A relativistic kinetic energy with a quadratic-plus-quartic potential in three dimensions

(a) A particle in three dimensions has H = √(p² + M²) + V with M = 0 and V = r⁴/2 − r² (ħ = c = 1). Enclose its lowest energy E₀ with angular momentum ℓ = 1.
(b) As in (a), with V = 2r⁴ − r².
(c) As in (a), with V = 9r⁴ − r².

Bounds are rounded outwards (lower ones down, upper ones up), and Kato's constant is rounded down. Gaps and percentages come from the rounded numbers as printed.

(a) Writing ψ = rYf(r), with Y a spherical harmonic, makes f a radial function in 5 dimensions, on which |p| acts as it does there. As e^(−t|p|) preserves positivity, Barta's |p| ≥ (|p|φ)/φ holds for φ > 0. On the Poisson kernel b(b² + r²)^(−3), and on its integral over b, |p| acts as −∂/∂b.

Kato's inequality has the constant π/2 > 25/16 here, so |p| ≥ (25/16)/r. With U = V + (25/16)/r,
  r(U − 5/6) = r⁵/2 − r³ − 5r/6 + 25/16 = (r − 6/5)²(r³/2 + 6r²/5 + 29r/25 + 132/125) + 23r/750 + 2093/50000 ≥ 0
so E₀ ≥ 5/6 > 0.83.

φ = (1 + r²)^(−2) gives |p| ≥ 4/(1 + r²). With U = V + 4/(1 + r²),
  (r² + 1)(U − 6/5) = r⁶/2 − r⁴/2 − 11r²/5 + 14/5 = (1/2)r²(r² − 3/2)² + (r² − 133/80)² + 231/6400 ≥ 0
so E₀ ≥ 6/5 = 1.2.

φ = (4 + r²)^(−3) gives |p| ≥ (10 − r²/2)/(4 + r²). With U = V + (10 − r²/2)/(4 + r²),
  (r² + 4)(U − 13/10) = r⁶/2 + r⁴ − 29r²/5 + 24/5 = (1/2)r²(r² − 4/3)² + (7/3)(r² − 43/30)² + 17/2700 ≥ 0
so E₀ ≥ 13/10 = 1.3.

Upper bound. The state f = e^(−a²r²/2) has ⟨H⟩ = 8a/(3√π) + 35/(8a⁴) − 5/(2a²). That is least near a = 1.39, and a = 4/3 gives E₀ ≤ 32/(9√π) + 2835/2048 − 45/32 < 1.99.

So 1.30 ≤ E₀ ≤ 1.99, a gap of 29% of the height above M + min V (2.42). Numerically (uncertified) E₀ ≈ 1.919. On the same scale the lower bounds 0.83, 1.20 and 1.30 miss it by 45%, 30% and 26%, and the upper by 2.9%.

(b) Kato's inequality has the constant π/2 > 25/16 here, so |p| ≥ (25/16)/r. With U = V + (25/16)/r,
  r(U − 533/250) = 2r⁵ − r³ − 533r/250 + 25/16 = (r − 4/5)²(2r³ + 16r²/5 + 71r/25 + 1031/1625) + (121/65)(r − 867/1100)² ≥ 0
so E₀ ≥ 533/250 > 2.13.

φ = (1 + r²)^(−2) gives |p| ≥ 4/(1 + r²). With U = V + 4/(1 + r²),
  (r² + 1)(U − 83/32) = 2r⁶ + r⁴ − 115r²/32 + 45/32 = (r² − 5/8)²(2r² + 7/2) + 5/128 ≥ 0
so E₀ ≥ 83/32 > 2.59.

φ = (1 + r²)^(−3) gives |p| ≥ (5 − r²)/(1 + r²). With U = V + (5 − r²)/(1 + r²),
  (r² + 1)(U − 11/4) = 2r⁶ + r⁴ − 19r²/4 + 9/4 = (r² − 3/4)²(2r² + 4) + r²/8 ≥ 0
so E₀ ≥ 11/4 = 2.75.

Upper bound. The state f = e^(−a²r²/2) has ⟨H⟩ = 8a/(3√π) + 35/(2a⁴) − 5/(2a²). That is least near a = 2.01, and a = 2 gives E₀ ≤ 16/(3√π) + 35/32 − 5/8 = 15/32 + 16/(3√π) < 3.48.

So 2.75 ≤ E₀ ≤ 3.48, a gap of 20% of the height above M + min V (3.58). Numerically (uncertified) E₀ ≈ 3.454. On the same scale the lower bounds 2.13, 2.59 and 2.75 miss it by 37%, 24% and 20%, and the upper by 0.73%.

(c) Kato's inequality has the constant π/2 > 25/16 here, so |p| ≥ (25/16)/r. With U = V + (25/16)/r,
  r(U − 16/5) = 9r⁵ − r³ − 16r/5 + 25/16 = r(r − 1/2)²(9r² + 9r + 23/4) + (7/2)(r − 53/80)² + 337/12800 ≥ 0
so E₀ ≥ 16/5 = 3.2.

φ = (1/4 + r²)^(−2) gives |p| ≥ 2/(1/4 + r²). With U = V + 2/(1/4 + r²),
  (4r² + 1)(U − 102/25) = 36r⁶ + 5r⁴ − 433r²/25 + 98/25 = 36r²(r² − 3/8)² + 32(r² − 7/20)² + 7r²/400 ≥ 0
so E₀ ≥ 102/25 = 4.08.

φ = (4/9 + r²)^(−3) gives |p| ≥ (10/3 − 3r²/2)/(4/9 + r²). With U = V + (10/3 − 3r²/2)/(4/9 + r²),
  (9r² + 4)(U − 17/4) = 81r⁶ + 27r⁴ − 223r²/4 + 13 = 81r²(r² − 1/3)² + 81(r² − 259/648)² + 311/5184 ≥ 0
so E₀ ≥ 17/4 = 4.25.

Upper bound. The state f = e^(−a²r²/2) has ⟨H⟩ = 8a/(3√π) + 315/(4a⁴) − 5/(2a²). That is least near a = 2.83, and a = 3 gives E₀ ≤ 8/√π + 35/36 − 5/18 = 25/36 + 8/√π < 5.21.

So 4.25 ≤ E₀ ≤ 5.21, a gap of 19% of the height above M + min V (5.18). Numerically (uncertified) E₀ ≈ 5.155. On the same scale the lower bounds 3.20, 4.08 and 4.25 miss it by 38%, 21% and 17%, and the upper by 1.1%.